Certifying the spin gap of a C₁₁H₁₁ cation with one pentagon in the Hubbard model

The neutral parent is C₁₁H₁₁, with the SMILES [CH2]C(=C)C=C1C=CC=C1C=C. Its 11 carbons, numbered in that order, have one π orbital each, and the 11 bonds are 1–2–3, 4–5–…–11, 2–4 and 5–9. The Hamiltonian is H = −t Σ hᵢⱼ + U Σ nᵢ↑nᵢ↓, where hᵢⱼ = Σσ (c†ᵢσ cⱼσ + h.c.) hops along a bond. Here t = 1 and U = 6, so energies are in units of t.

For 10 π electrons in this finite lattice model, E(S) is the lowest energy with total spin S. Which spin lies lowest, and by how much?

Bounds are rounded outwards (lower ones down, upper ones up). Gaps and ratios come from the rounded numbers.

The Hückel levels are −2.291, −1.747, −1.272, −0.868, −0.439, 0, 0.182, 0.955, 1.555, 1.780 and 2.146, so 10 free electrons close a shell below a gap of 0.439. Atom by atom, the frontier orbitals are (0.04, 0.02, 0.04, −0.08, −0.06, 0.49, 0.27, −0.37, −0.43, 0.24, 0.54) at −0.439 and (0.71, 0, −0.71, 0, 0, 0, 0, 0, 0, 0, 0) at 0. The table has the first four of the six possible spins.

S | multiplets | free electrons | E(S) ≤ (Lanczos vector)
0 | 60,984 | −13.23 | −5.9077
1 | 98,010 | −12.80 | −5.8815
2 | 45,375 | −11.75 | −5.5957
3 | 8,470 | −9.52 | −4.8538

The trial states suggest Δ = E(1) − E(0) ≈ 0.0262, but a positive lower bound on Δ needs a lower bound on E(1) above −5.9077. We minimize ⟨H⟩ over moments for which ⟨A†B⟩ is a positive semidefinite matrix, and verify the dual solution in interval arithmetic. The sector enters as ⟨A†Z⟩ = 0 for Z = Σnᵢ − 10 and the total Sᶻ − S and S⁺, which annihilate a multiplet's top state. Moments are averaged over the symmetry (1↔3). Rung 0 draws A and B from 1, cᵢσ, nᵢ, nᵢ↑nᵢ↓, cᵢ↑cᵢ↓ and the spins Sᵢ, and each later rung adds a family, all together with adjoints, spin-rotated images and i ↔ j.

rung | added | moments | seconds | E(0) ≥ | E(1) ≥ | Δ ≥ | Δ ≤
0 | – | 341 and 625 | 0.8 | −13.1000 | −12.7916 | −6.8839 | 7.2185
1 | nᵢ↓cᵢ↑ on the 11 atoms | 478 and 899 | 1.1 | −7.5427 | −7.4030 | −1.4953 | 1.6612
2 | Sᶻᵢcⱼ↑ + S⁻ᵢcⱼ↓ on the 11 bonds | 973 and 1926 | 6.2 | −6.7203 | −6.6245 | −0.7168 | 0.8388
3 | Sᶻᵢcₖ↑ + S⁻ᵢcₖ↓ on the 14 pairs i, k two bonds apart | 1979 and 4176 | 39 | −6.4957 | −6.4415 | −0.5338 | 0.6142

No rung proves Δ > 0: the last leaves 0.5600 between the bounds on E(1), which is 21 times the expected gap. The differences of each rung's two lower bounds, 0.1397, 0.0958 and 0.0542 from rung 1 on, are only estimates. At rung 2, a rotation-invariant mixture with only ⟨S²⟩ ≥ 2 has 973 moments and gives E(1) ≥ −6.7292, a loss of 0.1047. Keeping Sᶻ = 1 but dropping the condition on S⁺ gives −6.6302, a loss of 0.0057.

Some uncertified moments at rung 3, beside the symmetry-averaged trial states', are:

moment | S = 0, optimum | S = 0, trial | S = 1, optimum | S = 1, trial
⟨Sᶻ₁⟩ | 0.000 | 0.000 | 0.295 | 0.294
⟨Sᶻ₂⟩ | 0.000 | 0.000 | −0.062 | −0.096
⟨Sᶻ₄⟩ | 0.000 | 0.000 | 0.075 | 0.010
⟨Sᶻ₅⟩ | 0.000 | 0.000 | 0.015 | −0.017
⟨Sᶻ₆⟩ | 0.000 | 0.000 | 0.109 | 0.216
⟨Sᶻ₇⟩ | 0.000 | 0.000 | 0.022 | −0.040
⟨Sᶻ₈⟩ | 0.000 | 0.000 | 0.080 | 0.103
⟨Sᶻ₉⟩ | 0.000 | 0.000 | 0.063 | 0.131
⟨h₁₂⟩ | 0.810 | 0.781 | 0.786 | 0.783
⟨h₂₄⟩ | 0.803 | 0.692 | 0.821 | 0.659
⟨h₄₅⟩ | 0.937 | 0.977 | 0.912 | 0.978
⟨h₅₆⟩ | 0.769 | 0.681 | 0.773 | 0.668
⟨h₅₉⟩ | 0.688 | 0.718 | 0.693 | 0.715
⟨h₆₇⟩ | 0.871 | 0.839 | 0.862 | 0.838
⟨h₇₈⟩ | 0.858 | 0.943 | 0.862 | 0.940
⟨h₈₉⟩ | 0.822 | 0.691 | 0.807 | 0.705
electrons per orbital at −0.868 | 1.444 | 1.487 | 1.414 | 1.483
electrons per orbital at −0.439 | 1.120 | 0.986 | 1.094 | 0.986
electrons per orbital at 0.000 | 0.947 | 1.000 | 0.972 | 1.000
electrons per orbital at 0.182 | 0.527 | 0.430 | 0.563 | 0.428

For other values of U the first rungs give these lower bounds on Δ.

U | E(0) ≤ | E(1) ≤ | difference | rung 1 | rung 2
1 | −11.009 | −10.865 | 0.144 | −0.055 | 0.049
2 | −9.323 | −9.309 | 0.014 | −0.565 | −0.253
4 | −7.181 | −7.156 | 0.025 | −1.175 | −0.551
8 | −5.118 | −5.094 | 0.024 | −1.650 | −0.792
16 | −3.760 | −3.743 | 0.017 | −1.785 | −0.837